Quantum energy of a crystal with the caesium chloride structure at T = 1/2

An infinite crystal has lattice vectors (2, 0, 0), (0, 2, 0) and (0, 0, 2), with A of mass 1 at (0, 0, 0) and B of mass 4 at (1, 1, 1). Each pair along a unit vector n has energy ½κ(n·(u − u′))² in its displacements, with κ = 1 at distance √3 and κ = 1 at distance 2. With ħ and Boltzmann's constant 1, bound W, the excess of the quantum over the classical mean energy per mode.

Bounds are rounded outwards (lower ones down, upper ones up), and the gaps between them come from the printed numbers.

W is the mean of g = T(y coth y − 1), y = √x, over the eigenvalues x = ω² of D, the matrix of force constants with each row divided by the mass of its site. As a sum of 2Tx/(x + ν²) over Matsubara frequencies ν, g(x) has derivatives of alternating sign. Since (a − b)² ≤ 2a² + 2b² for each spring, x is at most twice the highest ω² of one atom with the rest clamped, so x ≤ 28/3.

Site A has eight springs of 1 to mass 4 and six springs of 1 to mass 1, so its own block of D has eigenvalues 14/3, 14/3, 14/3 and it adds to tr D² 3×(14/3)² + 8×1/4 + 6×1 = 220/3.
Site B has six springs of 1 to mass 4 and eight springs of 1 to mass 1, so its own block of D has eigenvalues 7/6, 7/6, 7/6 and it adds to tr D² 3×(7/6)² + 6×1/16 + 8×1/4 = 155/24.

For k = 0, 1, …, the moments mₖ = ⟨xᵏ⟩ begin 1, 35/12, 1915/144, 62275/864, 967291/2304, then about 2540.59. The means of (28/3 − x)xᵏ begin 77/12, 2005/144, 44965/864, 5243981/20736, then about 1377.84. These means, and the rules and series below, use the unrounded moments.

A Gauss, Radau or Lobatto rule replaces the spectrum by a few weighted nodes with the same moments up to order K, fixing none, one or both ends of x's range as nodes. The others are the roots of a polynomial that is orthogonal under the weight which vanishes at those ends. The rule integrates a Hermite interpolant of g, whose remainder has one sign, so rules with a node at 0 give lower bounds and the others upper bounds.
K = 1: Lobatto gives (11/16) g(0) + (5/16) g(28/3), so W ≥ 0.323.
   Gauss gives g(35/12), so W ≤ 0.412.
K = 2: Radau gives (138/383) g(0) + (245/383) g(383/84), so W ≥ 0.382.
   Radau gives 0.8958 g(2005/924) + (690/6619) g(28/3) ≈ 0.285 + 0.108, so W ≤ 0.393.
K = 3: Lobatto gives 0.2884 g(0) + 0.66573 g(3.7377) + 0.04589 g(28/3) ≈ 0 + 0.33818 + 0.04747, so W ≥ 0.3856.
   Gauss, from the roots of 6624x² − 46020x + 46135, gives 0.6233 g(1.215) + 0.37669 g(5.7325) ≈ 0.11705 + 0.27017, so W ≤ 0.3873.
K = 4: Radau, from the roots of x² − 7.9697765x + 11.626084, gives 0.1445 g(0) + 0.5471876 g(1.922547) + 0.308352 g(6.04723) ≈ 0 + 0.156312 + 0.230545, so W ≥ 0.38685.
   Radau, from the roots of x² − 6.41161x + 5.80207, gives 0.5798138 g(1.09036) + 0.4080867 g(5.32125) + 0.01209951 g(28/3) ≈ 0.09843 + 0.27607 + 0.01251, so W ≤ 0.38701.

Gaps are relative to the last row's midpoint, W ≈ 0.387.
K | W ≥ | W ≤ | gap/W
5 | 0.386907 | 0.386932 | 0.0065%
6 | 0.3869268 | 0.3869291 | 0.00059%
7 | 0.38692742 | 0.38692775 | 8.5×10⁻⁵%
These rules and 12 exact moments took 0.5 s. The Wigner–Kirkwood series begins with about 0.48611 − 0.14776 + 0.076273 − 0.044427 ≈ 0.3702. At K = 6, knowing only x ≤ 56/3 gives W ≤ 0.3869301, and having no ceiling W ≤ 0.3869320, which multiply the gap by 1.4 and 2.3.

Taking diagonal elements on B alone, with moments 1, 7/6, 155/72, 3035/432, 116369/3456, 11773897/62208, …, bounds its kinetic energy per coordinate: 0.337831105 ≤ ⟨p²/2m⟩ ≤ 0.337831173, where classically it is 1/4.